22 + 4 unequal charges on the sphere S² with the Yukawa repulsion exp(−2r)/r

26 classical particles lie on the unit sphere in ℝ³: 22 of kind A with charge q = 1 and 4 of kind B with charge q = 4. A pair at chord distance r has the energy qq′ times exp(−2r)/r. Enclose the lowest total energy E₀.

Bounds are rounded outwards (lower ones down, upper ones up). Unless stated otherwise, gaps come from the printed bounds.

Write exp(−2r)/r as f(t), with t = x·y = 1 − r²/2. The zonal polynomials of S² are P₁ = t, P₂ = (3t² − 1)/2, P₃ = (5t³ − 3t)/2, P₄ = (35t⁴ − 30t² + 3)/8, … By the addition theorem, Σ_ij z_i z_j P_k(t_ij) ≥ 0 for any weights z.

First take z = q. Then any h = Σ c_k P_k ≤ f with c₁, c₂, … ≥ 0 gives E₀ ≥ [1444c₀ − 86h(1)]/2, as Σq = 38 and Σq² = 86. That is the Delsarte–Yudin problem for M = 722/43 ≈ 16.791 equal particles. If their low multipoles vanished, a particle's partners would have Σ t^j = M⟨t^j⟩ − 1, with the uniform average ⟨t^j⟩, that is −1, 4.5969, −1, 2.3581, −1, 1.3987, … The best h of degree m touches f at the nodes t of their Gauss or Radau rule, with weights w, and proves 43 Σ w f. The table uses the unrounded t and w.
m | t (w) | f(t) | lower bound
1 | −0.063 (15.79) | 0.03711 | 25.1
2 | −1 (3.89), 0.243 (11.9) | 0.009158, 0.06940 | 37.0
3 | −0.614 (7.68), 0.458 (8.11) | 0.01531, 0.1197 | 46.8
4 | −1 (1.65), −0.367 (7.73), 0.545 (6.41) | 0.009158, 0.02215, 0.1554 | 50.84
5 | −0.816 (3.83), −0.160 (6.58), 0.591 (5.38) | 0.01160, 0.03122, 0.1810 | 52.60
6 | −1 (0.46), −0.754 (3.81), −0.128 (6.25), 0.595 (5.27) | 0.009158, 0.01260, 0.03302, 0.1838 | 52.74

A single h touches f at the same t for all pairs, whatever their charges. Instead give pairs of the kinds a and b their own h_ab = c_ab + Σ G_k[a, b] P_k ≤ f. If the matrices G_k are positive semidefinite, each multipole term T_k = ½ Σ_ij q_i q_j G_k[a_i, a_j] P_k(t_ij) is nonnegative, and E is a constant plus Σ_pairs qq′(f − h_ab) + Σ T_k. A certificate of degree 4, checked in interval arithmetic, is
h_AA = 0.11245 + 0.2363 P₁ + 0.2135 P₂ + 0.1468 P₃ + 0.0663 P₄
h_AB = 0.10325 + 0.1902 P₁ + 0.1523 P₂ + 0.0829 P₃ + 0.0267 P₄
h_BB = 0.09035 + 0.1531 P₁ + 0.1087 P₂ + 0.0476 P₃ + 0.0108 P₄
The G_k pass an exact positivity test, with determinants 1.5×10⁻⁶, 1.2×10⁻⁵, 0.00012, 3.2×10⁻⁶. The constant is qq′c_ab for each pair, less ½q² Σ_k G_k[a, a] for each particle:
E₀ ≥ 231 × 0.11245 + 352 × 0.10325 + 96 × 0.09035 − 11 × 0.6629 − 32 × 0.3202 = 53.45525.

Semidefinite programs give the best certificates. The middle columns are the dual optimum's nearest shell with at least 0.05 partners, as t (partners), and are uncertified.
degree | A around A | A around B | B around B | lower bound | seconds
1 | 0.001 (21) | −0.078 (22) | −0.161 (3) | 25.3 | 0.05
2 | 0.33 (16.46) | 0.221 (15.42) | 0.099 (2.69) | 37.6 | 0.07
4 | 0.667 (8.58) | 0.504 (8.4) | 0.313 (1.83) | 53.47 | 0.1
6 | 0.771 (5.19) | 0.558 (8.09) | 0.291 (1.33) | 58.05 | 0.2
9 | 0.791 (3.89) | 0.621 (7.36) | −0.131 (1.75) | 59.344 | 0.3
15 | 0.792 (3.85) | 0.622 (7.33) | −0.137 (1.74) | 59.362 | 0.6
24 | 0.792 (3.85) | 0.622 (7.31) | −0.138 (1.76) | 59.363 | 1.2

The best of 800 numerical descents (point group Cs) has its nearest pairs in these ranges (up to four in a row).
pairs | t (partners) | energy of all such pairs
A around A | 0.83 to 0.67 (3.91), 0.57 to 0.5 (0.36), 0.43 to 0.19 (4.82), 0.04 to 0.03 (0.27) | 26.0142
A around B | 0.65 to 0.59 (7.25), 0.26 (0.5), 0.19 to 0.02 (4.75), −0.2 (0.25) | 30.6799
B around B | −0.05 (1), −0.18 to −0.19 (1.5), −0.93 (0.5) | 2.8330
So 59.363 ≤ E₀ ≤ 59.528. Relative to the upper bound, the gap is 11% with a single h of degree 6, and with matrices 57% at degree 1, 37% at 2, 10% at 4, 2.5% at 6, 0.31% at 9, 0.28% at 15 and 0.28% at 24.

From unrounded values, the last gap comes from f − h on AA pairs (37%), f − h on AB pairs (13%), T₈ (10%), T₉ (7%) and other terms, each no larger (33% in all). In the degree-24 certificate, the top eigenvectors of G₁, G₂, …, times the charges, weight a B 2.91, 2.49, 1.94, 1.31, 0.63, −0.09, −0.81, −1.52 times as much as an A, against the charge ratio 4.